Stability against breakup of p p μ⁺ π⁻ μ⁻

Five point charges move in continuous three-dimensional space, with H = Σ pᵢ²/2mᵢ + Σᵢ<ⱼ qᵢqⱼ/rᵢⱼ and ħ = 1. Particles 1 to 5 are p, p, π⁻, μ⁺, μ⁻, with charges +1, +1, −1, +1, −1 and masses 8.88, 8.88, 1.321, 1, 1 in muon masses, so that energies are in muonic hartree. Only Coulomb forces act, and nothing decays. E is the bottom of the spectrum, at zero total momentum, with identical particles symmetric in space. Labels such as 13 name groups of particles. Is there a bound state, and by how much?

All bounds are rounded outwards (lower ones down, upper ones up). Percentages come from the printed numbers and, except the first trial function's, are rounded down.

By the HVZ theorem the continuum starts at the lowest breakup into two fragments. A trial energy proves binding only against lower bounds on those. A fragment with no attraction counts as 0, and a pair with attraction −g/r and ν = 1/mᵢ + 1/mⱼ has −g²/(2ν). Triples are bounded below by a verified local energy (Barta) or by their pairs, and quadruples by a splitting into triples or by H₂'s clamped-nuclei curve. Upper bounds come from Gaussians or from their own breakups. Rounded outwards:
13 (p π⁻), 23: g = 1, ν = 1/8.88 + 1/1.321, energy [−0.574968, −0.574967]
15 (p μ⁻), 25: g = 1, ν = 1/8.88 + 1, energy [−0.449393, −0.449392]
34 (π⁻ μ⁺): g = 1, ν = 1/1.321 + 1, energy [−0.284576, −0.284575]
45 (μ⁺ μ⁻): g = 1, ν = 2, energy −0.25
123 (p p π⁻): [−0.629270, −0.627372], at least 9.1% below its pair 13
125 (p p μ⁻): [−0.495895, −0.494384], at least 10% below its pair 15
134 (p π⁻ μ⁺), 234: [−0.575735, −0.574967], not shown to be below its pair 13
135 (p π⁻ μ⁻), 235: [−0.576625, −0.574967], not shown to be below its pair 13
145 (p μ⁺ μ⁻), 245: [−0.450145, −0.449392], not shown to be below its pair 15
345 (π⁻ μ⁺ μ⁻): [−0.288230, −0.286286], at least 0.60% below its pair 34
1234 (p p π⁻ μ⁺): [−0.736543, −0.627372]
1235 (p p π⁻ μ⁻): [−1.293051, −1.095533]
1245 (p p μ⁺ μ⁻): [−0.599861, −0.494384]
1345 (p π⁻ μ⁺ μ⁻), 2345: [−0.928988, −0.828902]

The breakups, up to symmetry, are:
fragments | their charges | energy
1235 + 4 | 0, +1 | [−1.293051, −1.095533]
145 + 23 | +1, 0 | [−1.025113, −1.024359]
134 + 25 | +1, 0 | [−1.025128, −1.024359]
123 + 45 | +1, 0 | [−0.879270, −0.877372]
1345 + 2 | 0, +1 | [−0.928988, −0.828902]
125 + 34 | +1, 0 | [−0.780471, −0.778959]
1234 + 5 | +2, −1 | [−0.736543, −0.627372]
135 + 24 | −1, +2 | [−0.576625, −0.574967]
1245 + 3 | +2, −1 | [−0.599861, −0.494384]
345 + 12 | −1, +2 | [−0.288230, −0.286286]
124 + 35 | +3, −2 | 0
The lowest is 1235 + 4.

A first trial function is exp(−Σ aᵢⱼrᵢⱼ²), with a₁₃ = a₂₃ = 0.17, a₁₅ = a₂₅ = 0.093, a₃₄ = 6.2×10⁻⁴, a₄₅ = 4.8×10⁻⁴ and the rest zero. Its kinetic energy is (3/2)Σaν ≈ (3/2)(2 × 0.17 × 0.8696 + 2 × 0.093 × 1.113 + 6.2×10⁻⁴ × 1.757 + 4.8×10⁻⁴ × 2) ≈ 0.757. Each ⟨1/r⟩ is √(8/(πΩ)), where Ω is the pair's resistance in a network of conductances aᵢⱼ: Ω₁₂ = 7.605, Ω₁₃ = Ω₂₃ = 4.840, Ω₁₄ = Ω₂₄ = 913.0, Ω₁₅ = Ω₂₅ = 7.270, Ω₃₄ = 910.7, Ω₃₅ = 8.299, Ω₄₅ = 911.7. The potential energy is 0.5787 − 2 × 0.7253 + 2 × 0.05281 − 2 × 0.5918 − 0.05288 + 0.5539 − 0.05285 ≈ −1.502. The total, about −0.745, is 42% short of −1.293051.

Sums of such Gaussians, symmetrized and with every aᵢⱼ locally optimized as a random search adds terms, under a growing cap on their widths, give in ball arithmetic the upper bounds U. Margins are relative, and rounded down.
Gaussians | U | margin below −1.293051 | below −1.095533 (no proof) | seconds
1 | −0.8804 | −32.0% | −19.7% | 0.09
4 | −1.0283 | −20.5% | −6.14% | 0.5
12 | −1.0842 | −16.2% | −1.04% | 1.5
35 | −1.094316 | −15.4% | −0.112% | 3.2
100 | −1.095508 | −15.3% | −0.00229% | 7.8
300 | −1.095594 | −15.3% | 0.00556% | 37

The best U is 6.1×10⁻⁵ below the fragments' own upper bound, but two upper bounds prove nothing. Binding stays unproved until 1235 + 4 can be shown to lie above −1.095594. A separate splitting of H into triples gives E ≥ −1.6121, so the binding energy is at most 0.517.

In the last trial state (⟨1/r⟩ is rounded so as to raise the energy, and ⟨r⟩ is uncertified):
pairs | qᵢqⱼ | ⟨1/r⟩ | ⟨r⟩ | ⟨r⟩ of the pair alone
12 | +1 | 0.56299 | 2.10 | –
13, 23 | −1 | 0.89050 | 1.74 | 1.30
14, 24 | +1 | 0.0041620 | 306 | –
15, 25 | −1 | 0.73646 | 2.03 | 1.67
34 | −1 | 0.0041620 | 306 | 2.64
35 | +1 | 0.49976 | 2.59 | –
45 | −1 | 0.0041620 | 306 | 3.00